A one-dimensional mixture of five Bose gases with contact repulsion

Spinless particles fill an infinite line, with ħ = 1, total density 1 and pair potentials λc δ(x − x′). We bound the ground-state energy per particle, E, at λ = 0.02, 0.1, 1 and 2.

Species | Density | Mass | c with A | c with B | c with C | c with D | c with E
A (boson) | 0.3 | 1 | 3 | 1 | 2 | 2 | 0
B (boson) | 0.4 | 1 | 1 | 4 | 2 | 1 | 4
C (boson) | 0.1 | 1 | 2 | 2 | 2 | 3 | 0
D (boson) | 0.1 | 2 | 2 | 1 | 3 | 6 | 2
E (boson) | 0.1 | 1 | 0 | 4 | 0 | 2 | 8

Bounds on E and e(γ) are rounded outwards (lower ones down, upper ones up). Gaps come from the printed numbers.

A Lieb–Liniger gas of density n, inverse mass μ and coupling g has the energy density μn³e(γ)/2, with γ = g/(μn). Here e rises from γ at weak coupling to π²/3, and is enclosed from its integral equation, at the unrounded γ. The lowest state of any symmetry is bosonic, so this is a lower bound for any set of species that share μ and g. Split H into such pieces, where the μ's of those that hold a species add to at most its 1/mass, and the g's of those that hold a pair to at most its λc. The pieces' energies add to a lower bound.

λ | Piece | n | μ | g | γ | e(γ) ≥ | Energy
0.02 | ABCD | 0.9 | 0.25 | 0.02 | 0.0889 | 0.078153 | 0.007122
0.02 | ACD | 0.5 | 0.15 | 0.02 | 0.267 | 0.21280 | 0.001995
0.02 | BE | 0.5 | 0.749 | 0.06 | 0.160 | 0.13465 | 0.006303
0.02 | DE | 0.2 | 0.086 | 0.04 | 2.33 | 1.1580 | 0.000398
0.02 | A | 0.3 | 0.6 | 0.02 | 0.111 | 0.096191 | 0.000779
0.02 | D | 0.1 | 0.014 | 0.04 | 28.6 | 2.8755 | 0.000020
0.02 | E | 0.1 | 0.165 | 0.06 | 3.64 | 1.5063 | 0.000124
So E ≥ 0.01674. Unused coupling: BC 0.02, BE 0.02, CD 0.02.
0.1 | ABCD | 0.9 | 0.27 | 0.1 | 0.412 | 0.3103 | 0.03054
0.1 | ACD | 0.5 | 0.196 | 0.1 | 1.02 | 0.6490 | 0.00795
0.1 | BE | 0.5 | 0.73 | 0.3 | 0.822 | 0.5487 | 0.02503
0.1 | DE | 0.2 | 0.034 | 0.2 | 29.4 | 2.886 | 0.00039
0.1 | A | 0.3 | 0.534 | 0.1 | 0.624 | 0.4398 | 0.00317
0.1 | E | 0.1 | 0.236 | 0.3 | 12.7 | 2.471 | 0.00029
So E ≥ 0.0673. Unused coupling: BC 0.1, BE 0.1, CD 0.1, DD 0.2.
1 | ABCD | 0.9 | 0.42 | 1 | 2.65 | 1.254 | 0.1920
1 | ACD | 0.5 | 0.08 | 0.31 | 7.75 | 2.121 | 0.0106
1 | AC | 0.4 | 0.34 | 0.69 | 5.07 | 1.780 | 0.0194
1 | BE | 0.5 | 0.58 | 3 | 10.3 | 2.334 | 0.0846
1 | A | 0.3 | 0.16 | 1 | 20.8 | 2.743 | 0.0059
1 | E | 0.1 | 0.42 | 5 | 119 | 3.182 | 0.0007
So E ≥ 0.313. Unused coupling: AD 0.69, BC 1, BE 1, CD 1.69, DD 4.69, DE 2.
2 | ABCD | 0.9 | 0.5 | 2 | 4.44 | 1.671 | 0.3045
2 | AC | 0.4 | 0.5 | 2 | 10.0 | 2.310 | 0.0370
2 | BE | 0.5 | 0.5 | 6 | 24.0 | 2.806 | 0.0877
2 | E | 0.1 | 0.5 | 10 | 200 | 3.225 | 0.0008
So E ≥ 0.430. Unused coupling: AA 2, AD 2, BC 2, BE 2, CD 4, DD 10, DE 4.

From above, a group of species shares one Lieb–Liniger wavefunction, with μ averaged over its particles and g over its pairs. Groups that overlap are independent, and add the mean field λc n n′ for each two of their species. Separate domains divide the line; n is then the density inside one, and its energy is weighted by its share.

λ | Group | Domain (share) | n | μ | g | γ | e(γ) ≤ | Energy
0.02 | A | 1 (0.79) | 30/79 | 1 | 0.06 | 0.158 | 0.1330 | 0.002877
0.02 | B | 1 (0.79) | 40/79 | 1 | 0.08 | 0.158 | 0.1330 | 0.006819
0.02 | D | 1 (0.79) | 10/79 | 0.5 | 0.12 | 1.90 | 1.014 | 0.000406
0.02 | C | 2 (0.21) | 10/21 | 1 | 0.04 | 0.0840 | 0.07413 | 0.000840
0.02 | E | 2 (0.21) | 10/21 | 1 | 0.16 | 0.336 | 0.2607 | 0.002956
Mean field adds 0.005570, so E ≤ 0.01947.
0.1 | AD | 1 (0.8) | 0.5 | 0.875 | 9/32 | 0.643 | 0.4506 | 0.01971
0.1 | B | 1 (0.8) | 0.5 | 1 | 0.4 | 0.800 | 0.5372 | 0.02686
0.1 | C | 2 (0.2) | 0.5 | 1 | 0.2 | 0.400 | 0.3030 | 0.00379
0.1 | E | 2 (0.2) | 0.5 | 1 | 0.8 | 1.60 | 0.9024 | 0.01128
Mean field adds 0.02000, so E ≤ 0.0817.
1 | AD | 1 (0.82) | 20/41 | 0.875 | 45/16 | 6.59 | 1.995 | 0.0831
1 | B | 1 (0.82) | 20/41 | 1 | 4 | 8.20 | 2.166 | 0.1031
1 | C | 2 (0.18) | 5/9 | 1 | 2 | 3.60 | 1.499 | 0.0231
1 | E | 2 (0.18) | 5/9 | 1 | 8 | 14.4 | 2.549 | 0.0393
Mean field adds 0.1951, so E ≤ 0.444.
2 | ABD | 1 (0.84) | 20/21 | 15/16 | 141/32 | 4.94 | 1.7581 | 0.5980
2 | C | 2 (0.16) | 0.625 | 1 | 4 | 6.40 | 1.9711 | 0.0385
2 | E | 2 (0.16) | 0.625 | 1 | 16 | 25.6 | 2.8332 | 0.0553
So E ≤ 0.692.

Method | λ = 0.02 | λ = 0.1 | λ = 1 | λ = 2
E ≥, pieces of one species (0.08 s per λ) | 0.00838 | 0.0312 | 0.108 | 0.127
E ≥, pieces of up to two species (0.2 s) | 0.01414 | 0.0559 | 0.236 | 0.298
E ≥, pieces of up to three species (0.2 s) | 0.01649 | 0.0656 | 0.294 | 0.394
E ≥, pieces of up to four species (0.2 s) | 0.01674 | 0.0673 | 0.313 | 0.430
E ≥, pieces of up to five species (0.2 s) | 0.01674 | 0.0673 | 0.313 | 0.430
E ≤, all independent | 0.01979 | 0.0883 | 0.679 | 1.268
E ≤, one group | 0.02015 | 0.0896 | 0.551 | 0.812
E ≤, all apart | 0.03448 | 0.1449 | 0.729 | 0.988
E ≤, best grouping | 0.01947 | 0.0817 | 0.444 | 0.692
best gap/upper bound | 14% | 18% | 30% | 38%